Adsorbed layer on the rectangular lattice, with V₁, V₂ and W

The infinite rectangular lattice consists of the integer points (x, y), with metric R² = x² + 2y². Each site has an occupation n = 0 or 1, and H = Σ V nᵢnⱼ + Σ W nᵢnⱼnₖ, counting each pair once, with couplings labelled by symmetry class. The particles model adatoms on the hollow sites of an fcc(110) face, ignoring any lower symmetry of the substrate. W acts on every image of the straight row (0,0), (1,0), (2,0) (1 per site).

class | R² | example | pairs per site
1 | 1 | (0,0) to (1,0) | 1
2 | 2 | (0,0) to (0,1) | 1

Bound the least energy per site E₀ at each coverage θ from 0 to 1, for (V₁, V₂, W) = (12, 5, 6), (4, −2, 1), (12, −4, −1), (20, 7, −3) and (−10, 5, −1).

With spatial averages θ = ⟨n⟩, P = ⟨nᵢnⱼ⟩ and T = ⟨nᵢnⱼnₖ⟩, the energy per site is E = V₁P₁ + V₂P₂ + WT. An inequality that holds in every state of a small cluster can be averaged over all the cluster's symmetry images. That makes it a linear constraint on these moments in any configuration, periodic or not. Below, a, b, c, … are the values on a cluster's sites, in order, and brackets give the classes of their pairs. Coexisting domains of two structures attain the chord between their points (θ, E). Kanamori's method proves a chord to be E₀ by writing E minus the chord as a sum of nonnegative terms.

For (12, 5, 6), E = 12P₁ + 5P₂ + 6T. A search of periodic cells suggests these structures, with moments (θ, P₁, P₂, T):
I: the empty lattice; (0, 0, 0, 0); E = 0
II: particles only where x + y ≡ 0 mod 2 (2-site cell); (1/2, 0, 0, 0); E = 0
III: vacancies only where x − y ≡ 0 mod 3 (3-site cell); (2/3, 1/3, 1/3, 0); E = 17/3
IV: the full lattice; (1, 1, 1, 1); E = 23

Chord I–II is exact, as E = 12P₁ + 5P₂ + 6T ≥ 0.
On the pair a (0,0), b (0,1) [in class 2], L₁ = ⟨(1−a)(1−b)⟩ = 1 − 2θ + P₂ ≥ 0.
On (0,0), (1,0) [in class 1], L₂ = ⟨(1−a)(1−b)⟩ = 1 − 2θ + P₁ ≥ 0.
Chord II–III is exact, as E − (34θ − 17) = 5L₁ + 12L₂ + 6T ≥ 0.
On the straight row a (0,0), b (1,0), c (2,0) [ab, bc in class 1; abc in T], L₃ = ⟨b(1−a)(1−c)⟩ = θ − 2P₁ + T ≥ 0.
Chord III–IV is exact, as E − (52θ − 29) = 5L₁ + 24L₂ + 6L₃ ≥ 0.

So at chemical potential μ the ground state has θ = 1/2 for 0 < μ < 34 and θ = 2/3 for 34 < μ < 52. A linear program at fixed θ also bounds E₀, starting from the range that the one-site moment leaves each term alone (Fréchet's inequalities). At the θ of II and III these already give E₀ ≥ 0 and 17/3, which they attain. The L add nothing there.

For (4, −2, 1), E = 4P₁ − 2P₂ + T. The candidates are:
I: θ = 0, E = 0
V: particles only where x ≡ 0 mod 2 (2-site cell); (1/2, 0, 1/2, 0); E = −1
VI: vacancies only where x ≡ 0 mod 3 (3-site cell); (2/3, 1/3, 2/3, 0); E = 0
IV: θ = 1, E = 3

On the sites of L₁, L₄ = ⟨b(1−a)⟩ = θ − P₂ ≥ 0.
Chord I–V is exact, as E + 2θ = 2L₄ + 4P₁ + T ≥ 0.
Chord V–VI is exact, as E − (6θ − 4) = 4L₂ + 2L₄ + T ≥ 0.
Chord VI–IV is exact, as E − (9θ − 6) = 6L₂ + L₃ + 2L₄ ≥ 0.
So θ = 1/2 for −2 < μ < 6 and θ = 2/3 for 6 < μ < 9.

For (12, −4, −1), E = 12P₁ − 4P₂ − T. The candidates are:
I: θ = 0, E = 0
V: θ = 1/2, E = −2
IV: θ = 1, E = 7

On the sites of L₃, ⟨ab(1−c) + bc(1−a)⟩ = 2P₁ − 2T, so L₅ = P₁ − T ≥ 0.
Chord I–V is exact, as E + 4θ = 4L₄ + L₅ + 11P₁ ≥ 0.
Chord V–IV is exact, as E − (18θ − 11) = 11L₂ + 4L₄ + L₅ ≥ 0.
So θ = 1/2 for −4 < μ < 18. At θ = 1/2 the linear program's bound, with Fréchet's inequalities always kept, drops from −2 to −5/2 without L₅. No other single L matters there.

For (20, 7, −3), E = 20P₁ + 7P₂ − 3T. The candidates are:
I: θ = 0, E = 0
II: θ = 1/2, E = 0
IV: θ = 1, E = 24

Chord I–II is exact, as E = 3L₅ + 17P₁ + 7P₂ ≥ 0.
Chord II–IV is exact, as E − (48θ − 24) = 7L₁ + 17L₂ + 3L₅ ≥ 0.
So θ = 1/2 for 0 < μ < 48. At θ = 1/2 the linear program's bound drops from 0 to −3/2 without L₅. No other single L matters there.

For (−10, 5, −1), E = −10P₁ + 5P₂ − T. The candidates are:
I: θ = 0, E = 0
VII: particles only where y ≡ 0 mod 2 (2-site cell); (1/2, 1/2, 0, 1/2); E = −11/2
IV: θ = 1, E = −6

Chord I–VII is exact, as E + 11θ = 11L₃ + 12L₅ + 5P₂ ≥ 0.
Chord VII–IV is exact, as E − (−θ − 5) = 5L₁ + 11L₃ + 12L₅ ≥ 0.
So θ = 1/2 for −11 < μ < −1.

The searches whose results were kept took 0.5 s.